Replacing an exponential by a rational function for a Yukawa well in two dimensions

(a) A particle in two dimensions has H = −∇² + V with V = −1/r − 36e^(−r)/r (ħ²/2m = 1). E₀ is its lowest energy with angular momentum ℓ = 2. Enclose E₀ using only rational arithmetic for the lower bound.
(b) As in (a), with V = −4/r − 36e^(−r)/r.

Bounds are rounded outwards (lower ones down, upper ones up). Gaps and percentages come from the rounded numbers as printed.

(a) Writing ψ = r²e^(2iθ)f(r) makes f a radial function in 6 dimensions, with ∇²f = f″ + 5f′/r and weight r⁵.

For real W(r), integrating ‖f′ + Wf‖² by parts gives H = A†A + U, with A = d/dr + W and U = V + div W − W², where div W = W′ + 5W/r (it is enough to treat f that vanish near r = 0). As A†A ≥ 0, E₀ ≥ inf U, and a number lies under U if the difference can be written with no negative term. Cutting the series of e^r makes the well deeper, so V may be replaced by a rational function under it.

With V ≥ −1/r − 36/(r + r²) and W = (15r + 23)/(3(r + 1)),
  div W − W² = −(225r³ + 465r² − 17r − 345)/(9r(r + 1)²)
  r(r + 1)²(U + 179/6) = 29r³/6 + 7r² − 113r/18 + 4/3 = (r − 1/3)²(29r/6 + 92/9) + 16/81 ≥ 0
so E₀ ≥ −179/6 > −29.84.

With V ≥ −1/r − 36/(r + r² + r³/2) and W = (20r + 31)/(4(r + 1)),
  div W − W² = −5(80r³ + 168r² − 3r − 124)/(16r(r + 1)²)
  r(r + 1)²(r² + 2r + 2)(U + 79/3) = 4r⁵/3 + 11r⁴/6 + 1261r³/48 + 117r²/8 − 431r/24 + 7/2 = (r − 1/3)²(4r³/3 + 49r²/18 + 219r/8 + 63/2) + 9r³/16 + 695r²/648 ≥ 0
so E₀ ≥ −79/3 > −26.34.

Upper bound. With the true V, f = e^(−ar) has ⟨H⟩ = a² − 2a/5 − (72a/5)(2a/(2a + 1))⁵, least near a = 7.00. For a = 7, E₀ ≤ 49 − 14/5 − (504/5)(14/15)⁵ < −25.19.

So −26.34 ≤ E₀ ≤ −25.19, a gap of 2.4% of the kinetic energy (48.9). Numerically (uncertified) E₀ ≈ −25.212. On the same scale the lower bounds −29.84 and −26.34 miss it by 9.5% and 2.3%, and the upper by 0.045%.

(b) With V ≥ −4/r − 36/(r + r²) and W = (23r + 33)/(4(r + 1)),
  div W − W² = −(529r³ + 1058r² + 9r − 660)/(16r(r + 1)²)
  r(r + 1)²(U + 307/8) = 85r³/16 + 53r²/8 − 99r/16 + 5/4 = (r − 1/3)²(85r/16 + 61/6) + 13/108 ≥ 0
so E₀ ≥ −307/8 > −38.38.

With V ≥ −4/r − 36/(r + r² + r³/2) and W = 5(7r + 10)/(6(r + 1)),
  div W − W² = −5(245r³ + 490r² + 8r − 300)/(36r(r + 1)²)
  r(r + 1)²(r² + 2r + 2)(U + 70571/2016) = 219r⁵/224 − 5r⁴/56 + 2281r³/96 + 1497r²/112 − 5671r/336 + 10/3 = (r − 1/3)²(219r³/224 + 9r²/16 + 2691r/112 + 821/28) + 19/252 ≥ 0
so E₀ ≥ −70571/2016 > −35.01.

Upper bound. With the true V, f = e^(−ar) has ⟨H⟩ = a² − 8a/5 − (72a/5)(2a/(2a + 1))⁵, least near a = 7.66. For a = 15/2, E₀ ≤ 225/4 − 12 − 108(15/16)⁵ < −33.96.

So −35.01 ≤ E₀ ≤ −33.96, a gap of 1.8% of the kinetic energy (58.6). Numerically (uncertified) E₀ ≈ −34.001. On the same scale the lower bounds −38.38 and −35.01 miss it by 7.5% and 1.7%, and the upper by 0.070%.